Thermal correlation of the spin-½ XY ferromagnet in a field on the bilayer honeycomb lattice at T = 10

The infinite bilayer honeycomb lattice has sites A, B, C and D in each cell (x,y). The bonds are A–B, A–C, A–C(−1,0), A–C(0,−1), B–D, B–D(−1,0), B–D(0,−1), C–D and their translates, where a bare letter means cell 0. Each site has Pauli matrices X, Y, Z, and H is the sum of −XᵢXⱼ − YᵢYⱼ over bonds and −2 Zᵢ over sites. Bound ⟨X₁X₂⟩, where spin 1 is on A and spin 2 is on B, in any equilibrium state at temperature T = 10 that has all of H's symmetries.

Bounds are rounded outwards (lower ones down, upper ones up), unless marked "about". Gaps come from the printed numbers.

In equilibrium no local operator a can lower the free energy, which gives the energy–entropy balance ⟨a†[H,a]⟩/T ≥ ⟨a†a⟩ ln(⟨a†a⟩/⟨aa†⟩). The right side is convex, and so at least its tangent (1 + t)⟨a†a⟩ − c⟨aa†⟩ whenever c ≥ eᵗ.

Number the nearby sites 3 = C, 4 = C(−1,0), 5 = C(0,−1), 6 = D, 7 = D(−1,0), 8 = D(0,−1). Then [H, X₁] = 2iZ₁Y₂ + 2iZ₁Y₃ + 2iZ₁Y₄ + 2iZ₁Y₅ − 4iY₁ and [H, Z₁] = 2iY₁X₂ − 2iX₁Y₂ + 2iY₁X₃ − 2iX₁Y₃ + 2iY₁X₄ − 2iX₁Y₄ + 2iY₁X₅ − 2iX₁Y₅, and so on. Symmetry, with complex conjugation, reduces the averages needed below to m₁ = ⟨X₁X₂⟩, m₂ = ⟨Z₁Z₂⟩, m₃ = ⟨X₁X₃⟩ and m₄ = ⟨X₂X₃⟩. Each inequality is scaled to whole numbers.

For a lower bound:
a = Z₂ − iX₁Y₂ + iY₁X₂ − Z₁ has ⟨a†a⟩ = 4 − 8m₁ − 4m₂, ⟨aa†⟩ = 4 + 8m₁ − 4m₂ and ⟨a†[H,a]⟩ = −16 + 32m₁ + 16m₂ + 48m₃ − 48m₄, and with t = 1/2, c = 5/3 gives −7 + 214m₁ + 7m₂ + 36m₃ − 36m₄ ≥ 0.
a = Z₂ − iX₁Y₂ + iY₁X₂ − Z₁, again, with t = 1, c = 11/4 gives 7 + 206m₁ − 7m₂ + 24m₃ − 24m₄ ≥ 0.
The positive operator (1 + X₂X₃)(1 − X₁X₃) gives 1 − m₁ − m₃ + m₄ ≥ 0.
Added with weights 1, 1, 55, these make 55 + 365m₁ + 5m₃ − 5m₄ ≥ 0. As no m exceeds 1 in size, m₁ ≥ −13/73, about −0.178.

For an upper bound:
a = X₂ + X₁ + iY₁Z₂ + iZ₁Y₂ has ⟨a†a⟩ = 4 + 8m₁ − 4m₂, ⟨aa†⟩ = 4 + 4m₂ and ⟨a†[H,a]⟩ = 8 + 16m₁ − 8m₂ + 48m₃ + 48m₄, and with t = 1, c = 11/4 gives 19 − 72m₁ + 91m₂ + 24m₃ + 24m₄ ≥ 0.
a = Z₂ + iX₁Y₂ − iY₁X₂ − Z₁ has ⟨a†a⟩ = 4 + 8m₁ − 4m₂, ⟨aa†⟩ = 4 − 8m₁ − 4m₂ and ⟨a†[H,a]⟩ = 16 + 32m₁ − 16m₂ + 48m₃ + 48m₄, and with t = 3/2, c = 9/2 gives 2 − 11m₁ − 2m₂ + m₃ + m₄ ≥ 0.
The positive operator (1 − X₂X₃)(1 − X₁X₃) gives 1 + m₁ − m₃ − m₄ ≥ 0.
Added with weights 1, 44, 67, these make 174 − 489m₁ + 3m₂ + m₃ + m₄ ≥ 0. As no m exceeds 1 in size, m₁ ≤ 179/489, about 0.366.

Imposing this for every a on k connected sites, at 12 equally spaced t up to ±0.6875, with stationarity and positive density matrices on k + 1 sites, is a semidefinite program. Gaps are relative to the last interval's midpoint, 0.0935.
k | shapes of k sites | unknown averages | m₁ ≥ | m₁ ≤ | gap | time
1 | 1 | 5 | −1.000 | 1.000 | 2139% | 0.09 s
2 | 2 | 16 | 0.008 | 0.179 | 183% | 0.3 s
3 | 2 | 102 | 0.041 | 0.146 | 112% | 3 s

At k = 3, the range is [−0.944, 0.944] without the balance inequalities, [0.012, 0.443] with only the negative t, [0.035, 0.147] with only the positive t, and [0.040, 0.150] with four t up to ±0.5625. Leaving out stationarity changes neither end by as much as 0.001. At other temperatures, with the t spaced to suit, it is [0.022, 0.028] at T = 40, [0.038, 0.060] at T = 20, [−0.028, 0.371] at T = 5 and [−0.170, 0.624] at T = 5/2.